Ground-state bootstrap of a Fermi–Pasta–Ulam–Tsingou chain with fixed ends

On the whole of ℝ³, with ħ = 1, H = ½(p_x² + p_y² + p_z²) + V and
  V = 0.5[x⁴ + (y − x)⁴ + (z − y)⁴ + z⁴] − 0.5y².
Bound the ground energy E₀ on both sides.

Bounds, including derived ones, are rounded outwards (lower ones down, upper ones up). Widths and growth factors come from the printed numbers, and keep two significant digits.

Expanded, V = x⁴ − 2x³y + 3x²y² − 2xy³ + y⁴ − 2y³z + 3y²z² − 2yz³ + z⁴ − 0.5y². The ground state is invariant under (x, y, z) → (−x, −y, −z) and (x, z) → (z, x). The partial derivatives of V are
  V_x = 4x³ − 6x²y + 6xy² − 2y³
  V_y = −2x³ + 6x²y − 6xy² + 4y³ − 6y²z + 6yz² − 2z³ − y
  V_z = −2y³ + 6y²z − 6yz² + 4z³
Stationarity, ⟨[H, O]⟩ = 0, gives
  O = xp_x: ⟨p_x²⟩ = 4⟨x⁴⟩ − 6⟨x³y⟩ + 6⟨x²y²⟩ − 2⟨xy³⟩
  O = yp_y: ⟨p_y²⟩ = −2⟨x³y⟩ + 6⟨x²y²⟩ − 6⟨xy³⟩ + 4⟨y⁴⟩ − 6⟨y³z⟩ + 6⟨y²z²⟩ − 2⟨yz³⟩ − ⟨y²⟩
  O = xp_y − yp_x: −2⟨x⁴⟩ + 2⟨x³y⟩ − 2⟨xy³⟩ − 6⟨xy²z⟩ + 6⟨xyz²⟩ − 2⟨xz³⟩ + 2⟨y⁴⟩ − ⟨xy⟩ = 0
  O = yp_z − zp_y: 2⟨x³z⟩ − 6⟨x²yz⟩ + 6⟨xy²z⟩ − 2⟨y⁴⟩ + 2⟨y³z⟩ − 2⟨yz³⟩ + 2⟨z⁴⟩ + ⟨yz⟩ = 0
So E₀ = ⟨ε⟩, with ε = 3x⁴ − 6x³y + 9x²y² − 6xy³ + 3y⁴ − 6y³z + 9y²z² − 6yz³ + 3z⁴ − y².

Every state has ⟨O†O⟩ ≥ 0, and the ground state also has ⟨O†[H, O]⟩ ≥ 0, as O cannot lower its energy. For O = ∂_x + W, with a polynomial W, these are ⟨P⟩ ≥ 0 and ⟨N⟩ ≥ 0, where
  P = xV_x + W² − W_x, N = ½V_xx − 2WV_x + 0.5|∇W|², and likewise in the other variables.

From below:
  O = ∂_x + 1.4x − 0.6y − 0.1z: P₁ = 4x⁴ − 6x³y + 6x²y² − 2xy³ + 1.96x² − 1.68xy − 0.28xz + 0.36y² + 0.12yz + 0.01z² − 1.4
  O = ∂_y − 0.6x + y − 0.6z: P₂ = −2x³y + 6x²y² − 6xy³ + 4y⁴ − 6y³z + 6y²z² − 2yz³ + 0.36x² − 1.2xy + 0.72xz − 1.2yz + 0.36z² − 1
  O = ∂_z − 0.1x − 0.6y + 1.4z: P₃ = −2y³z + 6y²z² − 6yz³ + 4z⁴ + 0.01x² + 0.12xy − 0.28xz + 0.36y² − 1.68yz + 1.96z² − 1.4
  ε − 0.5P₁ − 0.5P₂ − 0.5P₃ = x⁴ − 2x³y + 3x²y² − 2xy³ + y⁴ − 2y³z + 3y²z² − 2yz³ + z⁴ − 1.165x² + 1.38xy − 0.08xz − 1.36y² + 1.38yz − 1.165z² + 1.9
This equals 1.13 + vᵀGv, where the positive pivots of G's Gaussian elimination show that it is a sum of squares:
  v = (z², yz, y², xz, xy, x², 1), G = [1, −1, 0.5, 0, −0.02, −0.05, −0.5825; −1, 2, −1, 0.02, 0.02, −0.02, 0.69; 0.5, −1, 1, −0.02, −1, 0.5, −0.68; 0, 0.02, −0.02, 0.1, 0.02, 0, −0.04; −0.02, 0.02, −1, 0.02, 2, −1, 0.69; −0.05, −0.02, 0.5, 0, −1, 1, −0.5825; −0.5825, 0.69, −0.68, −0.04, 0.69, −0.5825, 0.77], pivots ≈ 1.0, 1.0, 0.50, 0.099, 0.039, 0.49, 0.028
Hence E₀ ≥ 1.13.

From above:
  O = ∂_x + 3.2x − 0.2y − 0.1z: N₄ = −25.6x⁴ + 40x³y + 0.8x³z − 40.8x²y² − 1.2x²yz + 15.2xy³ + 1.2xy²z − 0.8y⁴ − 0.4y³z + 6x² − 6xy + 3y² + 5.145
  O = ∂_y − 0.2x + 3.1y − 0.2z: N₅ = −0.8x⁴ + 14.8x³y − 0.8x³z − 39.6x²y² + 2.4x²yz + 38.8xy³ − 4.8xy²z + 2.4xyz² − 0.8xz³ − 24.8y⁴ + 38.8y³z − 39.6y²z² + 14.8yz³ − 0.8z⁴ + 3x² − 6.4xy + 12.2y² − 6.4yz + 3z² + 4.345
  O = ∂_z − 0.1x − 0.2y + 3.2z: N₆ = −0.4xy³ + 1.2xy²z − 1.2xyz² + 0.8xz³ − 0.8y⁴ + 15.2y³z − 40.8y²z² + 40yz³ − 25.6z⁴ + 3y² − 6yz + 6z² + 5.145
  −ε − 0.15N₄ − 0.16N₅ − 0.15N₆ = 0.968x⁴ − 2.368x³y + 0.008x³z + 3.456x²y² − 0.204x²yz − 2.428xy³ + 0.408xy²z − 0.204xyz² + 0.008xz³ + 1.208y⁴ − 2.428y³z + 3.456y²z² − 2.368yz³ + 0.968z⁴ − 1.38x² + 1.924xy − 1.852y² + 1.924yz − 1.38z² − 2.2387
This equals −3.4 + vᵀGv:
  v = (z², yz, y², xz, xy, x², 1), G = [0.968, −1.184, 0.58, 0.004, −0.06, −0.05, −0.69; −1.184, 2.296, −1.214, −0.042, 0.19, −0.06, 0.962; 0.58, −1.214, 1.208, 0.014, −1.214, 0.58, −0.926; 0.004, −0.042, 0.014, 0.1, −0.042, 0.004, 0; −0.06, 0.19, −1.214, −0.042, 2.296, −1.184, 0.962; −0.05, −0.06, 0.58, 0.004, −1.184, 0.968, −0.69; −0.69, 0.962, −0.926, 0, 0.962, −0.69, 1.1613], pivots ≈ 0.97, 0.85, 0.56, 0.098, 0.049, 0.22, 0.056
Hence E₀ ≤ 3.4.

Give weight 1 to x, y and z and weight 2 to each momentum. Both conditions, for all O up to a total weight, and stationarity, for products of two such O, form a semidefinite program in the moments. Its least and greatest ⟨H⟩ bound E₀, and its duals are checked exactly. The width between the bounds is relative to the zero-point energy, E₀ − min V ≈ 2.48.

constraints | free moments | lower | upper | width | seconds
⟨V⟩ with position moments only | 13 | −0.5001 | none | — | 0.03
weight 2, without ⟨O†[H, O]⟩ ≥ 0 | 12 | 1.21 | none | — | 0.04
weight 2 (13 operators) | 12 | 1.21 | 3.03 | 0.73 | 0.07
weight 3 (32 operators) | 32 | 1.9735 | 2.060 | 0.035 | 0.2
weight 4 (71 operators) | 65 | 1.980480 | 1.9819 | 5.7×10⁻⁴ | 0.8
weight 5 (140 operators) | 129 | 1.98054353 | 1.9805484 | 2.0×10⁻⁶ | 9
weight 6 (259 operators) | 225 | 1.98054409 | 1.98054413 | 1.6×10⁻⁸ | 92

Trial states give E₀ ≤ 2.29 (Hartree product) and E₀ ≤ 1.98054410 (24 oscillator states a variable). The bootstrap's upper bound passes the first at weight 3.

With constraints left out at weight 4, each bound's distance from the opposite end of the best interval, [1.98054409, 1.98054410], grows by the factor in brackets:

restriction | lower | upper
momenta appear in no product | 1.964 (×260) | 2.81 (×610)
no product of two momenta | 1.97984 (×11) | 1.9822 (×1.2)
no O above weight 2 mixes variables | 1.75 (×3600) | 2.37 (×290)
⟨O†[H, O]⟩ ≥ 0 only to weight 3, stationarity kept | 1.9735 (×110) | 2.060 (×59)
no O of weight 4 acts on y | 1.9774 (×49) | 2.019 (×28)

The same constraints bound other means. The further columns are uncertified.

mean of | certified at weight 4 | a loose optimum at weight 2, without ⟨O†[H, O]⟩ ≥ 0 | Hartree product state
x² | [0.32764, 0.32862] | 0.5454 | 0.25
y² | [0.4407, 0.4435] | 0.99 | 0.23
xy | [0.1673, 0.1689] | 0.44 | 0 within 10⁻⁴
xz | [0.08033, 0.08131] | 0.22 | 0 within 10⁻⁴
x⁴ | [0.29459, 0.29536] | 0.2988 | 0.17
p_x² | [0.97133, 0.97224] | 0.72 | 1.02

The loose optimum has ⟨x⁴⟩/⟨x²⟩² = 1.00, while the true ratio is in [2.727, 2.752]. The covariance of x and y is in [0.1673, 0.1689], so they are correlated. O = 0.69x + y + 0.69z − 0.02x³ − 0.05x²y − 0.01x²z − 0.01xz² − 0.05yz² − 0.02z³ has zero mean, ⟨O[H, O]⟩ ≤ 0.893 and ⟨O²⟩ ≥ 1.1868, so E₁ − E₀ ≤ 0.753 (diagonalization gives 0.748).